Magnetization steps of spins 1 on a sawtooth chain of 3 triangles

All 7 sites have spin s = 1. H = Σ J Sᵢ·Sⱼ over 9 bonds:
J = 3 on 1–2, 2–3, 3–4, 4–5, 5–6, 6–7
J = 1 on 1–3, 3–5, 5–7
Bound the lowest energy E(S) of each total spin. With M the total Sᶻ, which M are provably the ground state's in H − hM?

Bounds on E(S) are rounded outwards (lower ones down, upper ones up), and the largest ε is rounded up. Gaps, steps and percentages come from the printed numbers.

The polarized state has E(7) = 6×3 + 3×1 = 21. A magnon Σ uᵢS⁻ᵢ lowers this by ε if εuᵢ = Σⱼ J sⱼ(uᵢ − uⱼ). Here Σⱼ J sⱼ is 4 on {1,7}, 6 on {2,4,6} and 8 on {3,5}, which leads to ε(ε³ − 19ε² + 95ε − 75)(ε³ − 23ε² + 159ε − 315) = 0. The largest ε is the top root of ε³ − 23ε² + 159ε − 315, just under 11.7486. With each spin split into 2s spins 1/2, magnons are bosons whose hard cores and SᶻSᶻ repulsion (J > 0) only raise the energy, so E(7 − k) ≥ 21 − 11.7486k, and ε is the saturation field.

For S = 2, split H − 2.5M into solvable pieces, whose minima add up to a lower bound. S(A) sums the spins on the sites A, and a ⊗ b → c gives the sizes of two spins and of their sum. M′ is a piece's own M:
  1.5 S₁·S₂ − 1.5M′ is least at 1 ⊗ 1 → 0: 1.5×(−2) − 1.5×0 = −3; likewise S₆·S₇
  0.5 S₃·S₄ − 0.5M′ is least at 1 ⊗ 1 → 0: 0.5×(−2) − 0.5×0 = −1; likewise S₄·S₅
  0.5 S₂·S(1,3) is least at 1 ⊗ 2 → 1: 0.5×(−3) = −1.5; likewise S₆·S(5,7)
  1.5 S₃·S(2,4) is least at 1 ⊗ 2 → 1: 1.5×(−3) = −4.5; likewise S₅·S(4,6)
  0.5 S(1,2,3)² − M′ is least at spin 0: 0.5×0 − 1×0 = 0; likewise S(5,6,7)²
  0.5 S(3,4,5)² − M′ is least at spin 0: 0.5×0 − 1×0 = 0
Bonds in several pieces get their full J: 1.5 + 1 + 0.5 = 3 on 1–2, 2–3, 3–4 (and bonds equivalent by symmetry). The pieces' fields total 1.5 + 1 = 2.5 on 1, 2, 6, 7; 2×1 + 0.5 = 2.5 on 3, 5; 1 + 2×0.5 = 2 on 4. The field missing on single spins costs at most 0.5×1 = 0.5. Subtract the squares' s(s+1) terms, 9. The sum is −2×3 − 2×1 − 2×1.5 − 2×4.5 − 0.5 − 9 = −29.5, so at M = S, E(S) ≥ −29.5 + 2.5S.

A moment bound minimizes ⟨H⟩ requiring only ⟨O†O⟩ ≥ 0 for spin polynomials O of a given degree (at degree 3, scalars and vectors on connected sites), and that S² acts as S(S+1) in the moments used. From degree 2 it also uses two facts about a sector's lowest state: ⟨[H, Sᵢ·Sⱼ×Sₖ]⟩ = 0, and ⟨[O, [H, O]]⟩ ≥ 0 for O = Σ c Sᵢ·Sⱼ. At S = 2 the sizes are 12 (<0.1 s), 135 (<0.1 s) and 403 (0.2 s) moments. Certified bounds on E(S), with the pieces retuned for each S:
S | multiplets | magnons ≥ | pieces ≥ | degree 1 ≥ | degree 2 ≥ | degree 3 ≥ | trial ≤
6 | 6 | 9.251 | 8.000 | −2.240 | 8.778 | 9.251 | 9.252
5 | 21 | −2.498 | −4.000 | −11.039 | −1.374 | −0.990 | −0.955
4 | 49 | −14.246 | −13.334 | −18.140 | −9.652 | −9.100 | −8.980
3 | 84 | −25.995 | −22.000 | −23.612 | −16.097 | −15.683 | −15.592
2 | 105 | −37.743 | −24.500 | −27.532 | −20.760 | −20.336 | −20.172
1 | 91 | −49.492 | −27.000 | −30.001 | −23.584 | −23.425 | −23.411
0 | 36 | −61.241 | −27.000 | −28.819 | −23.347 | −23.126 | −23.122

Relative to the spectrum's width, about 21 + 23.411 = 44.411, the worst gaps to the trial energies are 86% for magnons (at S = 0), 14% for pieces (at S = 3), 26% for degree 1 (at S = 6), 1.5% for degree 2 (at S = 4) and 0.37% for degree 3 (at S = 2).

M = S is lowest wherever its trial energy − hS is below the lower bound − hS′ of every other spin S′. That proves these steps below saturation:
  M = 1 between h = 0 and −20.336 + 23.411 = 3.075
  M = 2 between h = −20.172 + 23.425 = 3.253 and −15.683 + 20.172 = 4.489
  M = 3 between h = −15.592 + 20.336 = 4.744 and −9.1 + 15.592 = 6.492
  M = 4 between h = −8.98 + 15.683 = 6.703 and −0.99 + 8.98 = 7.99
  M = 5 between h = −0.955 + 9.1 = 8.145 and 9.251 + 0.955 = 10.206
  M = 6 between h = 9.252 + 0.99 = 10.242 and 21 − 9.252 = 11.748
The widest of these, at 1/7 of the full M, spans 26% of the saturation field. With the upper and lower bounds swapped, the same test shows that S = 0 is never lowest at any h ≥ 0.